Free energy of the Ising antiferromagnet in a field on the sodalite net

The infinite sodalite net has sites A to F in each cell (x,y,z). The bonds are A–B, A–C, A–D(1,0,0), A–E(0,0,−1), B–C(0,1,0), B–D, B–F(0,0,−1), C–E, C–F(1,0,0), D–E(0,1,0), D–F, E–F and their translates, where a bare letter means cell 0. Each site has a spin + or −, and δᵢⱼ is 1 for equal spins and 0 otherwise, while uᵢ is 1 for + and 0 for −. The Boltzmann weight has a factor (2/3)^δᵢⱼ for each bond and 2^uᵢ for each site. Up to a shift of the energy's zero, that is H = −ΣJσᵢσⱼ − hΣσᵢ with βJ = −0.203 and βh = 0.347. Z sums these weights on a box of N sites with free boundaries. Bound p = lim (ln Z)/N, which is −βf per site.

Bounds are rounded outwards (lower ones down, upper ones up). Gaps and percentages come from the printed numbers.

Give the states +, − independent probabilities (3/5, 2/5) on every site. By Gibbs–Bogoliubov, p is at least any state's entropy plus its mean log weight, here 0.6730 + (26/25) ln(2/3) + (3/5) ln 2, so p ≥ 0.6672.

Order the sites by z, then y, then x, then letter, and write the weight as a product of one factor W per site, which depends on that site and on a few earlier ones, its shield. Summing over the last site turns its W into a number R(shield), and so on backwards, so each site multiplies Z by between min R and max R. Moving a positive factor from some sites in one W to their translates in another leaves p unchanged, and can make R more even. Each site is numbered 0, and its shield 1, 2, … is the first k of its list, but always includes those before the semicolon, with which it interacts.
A: E(0,0,−1); B(0,−1,0), F(0,0,−1), F(1,0,−1), A(−1,0,0), D(0,−1,0), D(1,−1,0), C(−1,0,0), E(0,1,−1), E(1,0,−1)
B: A, F(0,0,−1); A(−1,0,0), E(0,1,−1), C(−1,0,0), F(0,1,−1), D(0,−1,0), B(−1,0,0), F(1,1,−1), B(0,−1,0)
C: A, B(0,−1,0); D(0,−1,0), D(1,−1,0), C(−1,0,0), B(1,−1,0), F(1,0,−1), B, A(−1,0,0), E(1,0,−1)
D: B, A(−1,0,0); C(−1,0,0), C, D(0,−1,0), B(−1,0,0), E(0,1,−1), F(0,1,−1), E(−1,1,−1), E(−1,0,0)
E: C, D(0,−1,0); D, C(−1,0,0), F(0,−1,0), E(−1,0,0), E(0,−1,0), E(−1,−1,0), D(1,−1,0), F(−1,0,0)
F: E, D, C(−1,0,0); E(−1,0,0), F(−1,0,0), F(0,−1,0), F(−1,−1,0), B, C, E(0,−1,0)

With nothing moved, only the sites that interact with site 0 matter.
A: W = (2/3)^δ₀₁ · 2^u₀, so R(+) = 4/3 + 1 = 7/3, R(−) = 2 + 2/3 = 8/3.
B: W = (2/3)^(δ₀₁ + δ₀₂) · 2^u₀, so R(++) = 8/9 + 1 = 17/9, R(+−) = R(−+) = 4/3 + 2/3 = 2, R(−−) = 2 + 4/9 = 22/9.
C: W = (2/3)^(δ₀₁ + δ₀₂) · 2^u₀, so R(++) = 8/9 + 1 = 17/9, R(+−) = R(−+) = 4/3 + 2/3 = 2, R(−−) = 2 + 4/9 = 22/9.
D: W = (2/3)^(δ₀₁ + δ₀₂) · 2^u₀, so R(++) = 8/9 + 1 = 17/9, R(+−) = R(−+) = 4/3 + 2/3 = 2, R(−−) = 2 + 4/9 = 22/9.
E: W = (2/3)^(δ₀₁ + δ₀₂) · 2^u₀, so R(++) = 8/9 + 1 = 17/9, R(+−) = R(−+) = 4/3 + 2/3 = 2, R(−−) = 2 + 4/9 = 22/9.
F: W = (2/3)^(δ₀₁ + δ₀₂ + δ₀₃) · 2^u₀, so R(+++) = 16/27 + 1 = 43/27, R(++−) = R(+−+) = R(−++) = 8/9 + 2/3 = 14/9, R(+−−) = R(−+−) = R(−−+) = 4/3 + 4/9 = 16/9, R(−−−) = 2 + 8/27 = 62/27.
Hence 7/3 × 17/9 × 17/9 × 17/9 × 17/9 × 14/9 ≤ e^(6p) ≤ 8/3 × 22/9 × 22/9 × 22/9 × 22/9 × 62/27, and 0.638 ≤ p ≤ 0.898.

At k = 1, move factors from 1 of B to 0 of A; 2 of B to 0 of F; 1 of C to 0 of A; 2 of D to 0 of A; 1 of D to 0 of B; 1 of E to 0 of C; 2 of E to 0 of D; 3 of F to 0 of C; 2 of F to 0 of D and 1 of F to 0 of E.
A: W = (2/3)^δ₀₁ · 2^u₀ · (8/9)^u₀ · (5/6)^u₀ · (10/11)^u₀, so R(+) = 800/891 + 1 = 1691/891, R(−) = 400/297 + 2/3 = 598/297.
B: W = (2/3)^(δ₀₁ + δ₀₂) · 2^u₀ · (9/8)^(u₁ + u₂) · (10/11)^u₀, so R(++) = 45/44 + 81/64 = 1611/704, R(+−) = R(−+) = 15/11 + 3/4 = 93/44, R(−−) = 20/11 + 4/9 = 224/99.
C: W = (2/3)^(δ₀₁ + δ₀₂) · 2^u₀ · (6/5)^u₁ · (8/9)^u₀ · (9/10)^u₀, so R(++) = 64/75 + 6/5 = 154/75, R(+−) = 32/25 + 4/5 = 52/25, R(−+) = 16/15 + 2/3 = 26/15, R(−−) = 8/5 + 4/9 = 92/45.
D: W = (2/3)^(δ₀₁ + δ₀₂) · 2^u₀ · (11/10)^(u₁ + u₂) · (8/9)^u₀ · (9/10)^u₀, so R(++) = 0.860 + 1.210 = 2.070, R(+−) = R(−+) = 1.1733 + 0.7333 ≈ 1.907, R(−−) = 1.600 + 0.444 = 2.044.
E: W = (2/3)^(δ₀₁ + δ₀₂) · 2^u₀ · (9/8)^(u₁ + u₂) · (9/10)^u₀, so R(++) = 81/80 + 81/64 = 729/320, R(+−) = R(−+) = 27/20 + 3/4 = 21/10, R(−−) = 9/5 + 4/9 = 101/45.
F: W = (2/3)^(δ₀₁ + δ₀₂ + δ₀₃) · 2^u₀ · (8/9)^u₀ · (10/9)^(u₁ + u₂ + u₃), so R(+++) = 0.7226 + 1.3717 ≈ 2.094, R(++−) = R(+−+) = R(−++) = 0.9755 + 0.8230 ≈ 1.799, R(+−−) = R(−+−) = R(−−+) = 1.317 + 0.494 = 1.811, R(−−−) = 1.778 + 0.296 = 2.074.
Hence, rounding outwards, 1691/891 × 93/44 × 26/15 × 1.906 × 21/10 × 1.798 ≤ e^(6p) ≤ 598/297 × 1611/704 × 52/25 × 2.071 × 729/320 × 2.095, and 0.652 ≤ p ≤ 0.759.

Next, arbitrary moved factors are optimized for each side separately, the lower one by a local search. The upper bound is then the Markov entropy decomposition, which replaces the entropy per site by that of a site given its shield. Gaps are relative to Δ = p − 0.6343, the gain over uniformly random states, which is 0.0715 at the midpoint of the best bounds.
k | shield states | p ≥ | p ≤ | gap/Δ | time
1 | 26 | 0.681 | 0.747 | 92% | 0.2 s
2 | 28 | 0.684 | 0.742 | 81% | 0.2 s
3 | 48 | 0.695 | 0.718 | 32% | 0.3 s
4 | 96 | 0.699 | 0.712 | 18% | 0.4 s
6 | 384 | 0.7043 | 0.7078 | 4.9% | 0.7 s
8 | 1,536 | 0.7049 | 0.7068 | 2.7% | 3 s
10 | 6,144 | 0.70544 | 0.70620 | 1.1% | 22 s

The Bethe approximation, 0.70509, lies 0.49% of Δ below the best lower bound. At k = 6, the upper bound is 0.898 with nothing moved, 0.7463 with one-site factors, 0.7088 with pairs and 0.7078 with triples, as with all factors.

The local distribution that attains the k = 10 upper bound has, uncertified, ⟨δᵢⱼ⟩ = 0.416 and ⟨uᵢ⟩ = 0.586, against 0.520 and 0.600 in the product state. With the weight 2^(uᵢ) changed to w^(uᵢ), the bounds on p are these.
w | product state ≥ | k = 6 ≥ | k = 6 ≤
5/4 | 0.402 | 0.4422 | 0.4464
3/2 | 0.501 | 0.5406 | 0.5446
5/3 | 0.561 | 0.5993 | 0.6032
2 | 0.667 | 0.7043 | 0.7078
5/2 | 0.803 | 0.8384 | 0.8414
3 | 0.919 | 0.9526 | 0.9552
5 | 1.267 | 1.2943 | 1.2958